A wire network of seven cells at flux 1/4 per square

· · · 1 ·
2 3 3 4 5
6 3 3 · ·
7 · · · ·

Equal digits mark the unit squares of one cell, and thin wires follow the cells' outlines. With f = 1/4 flux quanta per square, bound the lowest eigenvalue λ of (−i d/ds − a)², where a is the vector potential along a wire and junctions are Kirchhoff. In a superconductor, λ sets the Little–Parks shift of Tc.

Bounds are rounded outwards (lower ones down, upper ones up). Percentages come from the printed bounds.

From the picture's lower left corner, the junctions are at A(1, 3), B(3, 3), C(4, 3), D(0, 2), E(1, 2), F(3, 2), G(4, 2), H(0, 1), I(1, 1). A ring of length P whose flux is δ from an integer costs at least (2πδ/P)². Share out each wire's kinetic energy among rings:

cells enclosed | wires | P | flux | level | share | share×level ≥
1 | BC BC′ | 4 | 1/4 | π²/64 | 1/2 | 0.0771
2 | AD AE DE | 4 | 1/4 | π²/64 | 1/2 | 0.0771
5 | CG CG′ | 4 | 1/4 | π²/64 | 1/2 | 0.0771
7 | HI HI′ | 4 | 1/4 | π²/64 | 1/2 | 0.0771
1, 4 | BC′ BF CG FG | 6 | 1/2 | π²/36 | 1/2 | 0.1370
6, 7 | DE DH EI HI′ | 6 | 1/2 | π²/36 | 1/2 | 0.1370
2, 3, 6 | AB AD BF DH FI HI | 10 | 3/2 | π²/100 | 1/2 | 0.0493
3, 4, 5 | AB AE BC CG′ EI FG FI | 12 | 3/2 | π²/144 | 1/2 | 0.0342

No wire's shares may exceed 1 in all, and each wire collects share×level from every ring through it. The phase θ is for later.

wire | cells beside it | ℓ | θ = 2πf∫x dy | share used | cost per probability
AB | 3 | 2 | 0 | 1 | 0.0493 + 0.0342 = 0.0835
AD | 2 | 2 | 0 | 1 | 0.0771 + 0.0493 = 0.1264
AE | 2, 3 | 1 | −π/2 | 1 | 0.0771 + 0.0342 = 0.1113
BC | 1, 4 | 1 | 0 | 1 | 0.0771 + 0.0342 = 0.1113
BC′ | 1 | 3 | −π/2 | 1 | 0.0771 + 0.1370 = 0.2141
BF | 3, 4 | 1 | −3π/2 | 1 | 0.1370 + 0.0493 = 0.1863
CG | 4, 5 | 1 | −2π | 1 | 0.0771 + 0.1370 = 0.2141
CG′ | 5 | 3 | −5π/2 | 1 | 0.0771 + 0.0342 = 0.1113
DE | 2, 6 | 1 | 0 | 1 | 0.0771 + 0.1370 = 0.2141
DH | 6 | 1 | 0 | 1 | 0.1370 + 0.0493 = 0.1863
EI | 3, 6 | 1 | −π/2 | 1 | 0.1370 + 0.0342 = 0.1712
FG | 4 | 1 | 0 | 1 | 0.1370 + 0.0342 = 0.1712
FI | 3 | 3 | −3π/2 | 1 | 0.0493 + 0.0342 = 0.0835
HI | 6, 7 | 1 | 0 | 1 | 0.0771 + 0.0493 = 0.1264
HI′ | 7 | 3 | π/2 | 1 | 0.0771 + 0.1370 = 0.2141

The cheapest wire bounds the whole, so λ ≥ 0.0835, set by AB and FI. From above, London's trial state has constant modulus. If its phase winds (0, 0, 1, 0, 0, 0, 0) times around the cells, its loop currents 2πj obey Kirchhoff's equations, with lengths as resistances and winding − flux as the source:

4j₁ − j₄ = −1/4
4j₂ − j₃ − j₆ = −1/4
−j₂ + 8j₃ − j₄ − j₆ = 1 − 1
−j₁ − j₃ + 4j₄ − j₅ = −1/4
−j₄ + 4j₅ = −1/4
−j₂ − j₃ + 4j₆ − j₇ = −1/4
−j₆ + 4j₇ = −1/4

Thus j ≈ (−0.0924, −0.1040, −0.0433, −0.1195, −0.0924, −0.1226, −0.0931), and Σj×(right side) ≈ 0.1560. Times 4π², over the total length 25, this gives λ ≤ 0.2464. The windings (0, 0, 2, 0, 0, 0, 0) give the next-lowest value, 0.3348.

Solving on each wire gives an exact count. The levels below k² number Σ⌊kℓ/π⌋ plus the negative pivots of the Hermitian matrix with diagonal Σ cot kℓ and off-diagonals −Σexp(iθ)/sin kℓ.

Here every kℓ is below π, so only the pivots count.

k | pivots, A to I | count
0.4679 | 3.45, 4.42, 2.95, 4.18, 2.93, 2.32, 1.00, 2.23, 0.00070 | 0
0.468 | 3.45, 4.41, 2.95, 4.18, 2.93, 2.32, 1.00, 2.22, −0.0029 | 1

The count gives 0.218930 ≤ λ ≤ 0.219024. The rings reach 38% of that upper bound, and London's exceeds it by 12%.

The three methods at this and other fields:

flux f | rings' bound, best shares | λ | London's bound | windings
1/16 | 0.0221 | 0.0373 to 0.0374 | 0.0380 | (0, 0, 0, 0, 0, 0, 0)
1/8 | 0.0471 | 0.0812 to 0.0813 | 0.0837 | (0, 0, 1, 0, 0, 0, 0)
3/16 | 0.0466 | 0.122 to 0.123 | 0.128 | (0, 0, 1, 0, 0, 0, 0)
1/4 | 0.0887 | 0.218930 to 0.219024 | 0.247 | (0, 0, 1, 0, 0, 0, 0)
3/8 | 0.118 | 0.328 to 0.329 | 0.417 | (0, 0, 1, 1, 0, 1, 0)
1/2 | 0.0986 | 0.295 to 0.296 | 0.452 | (0, 0, 2, 1, 0, 1, 0)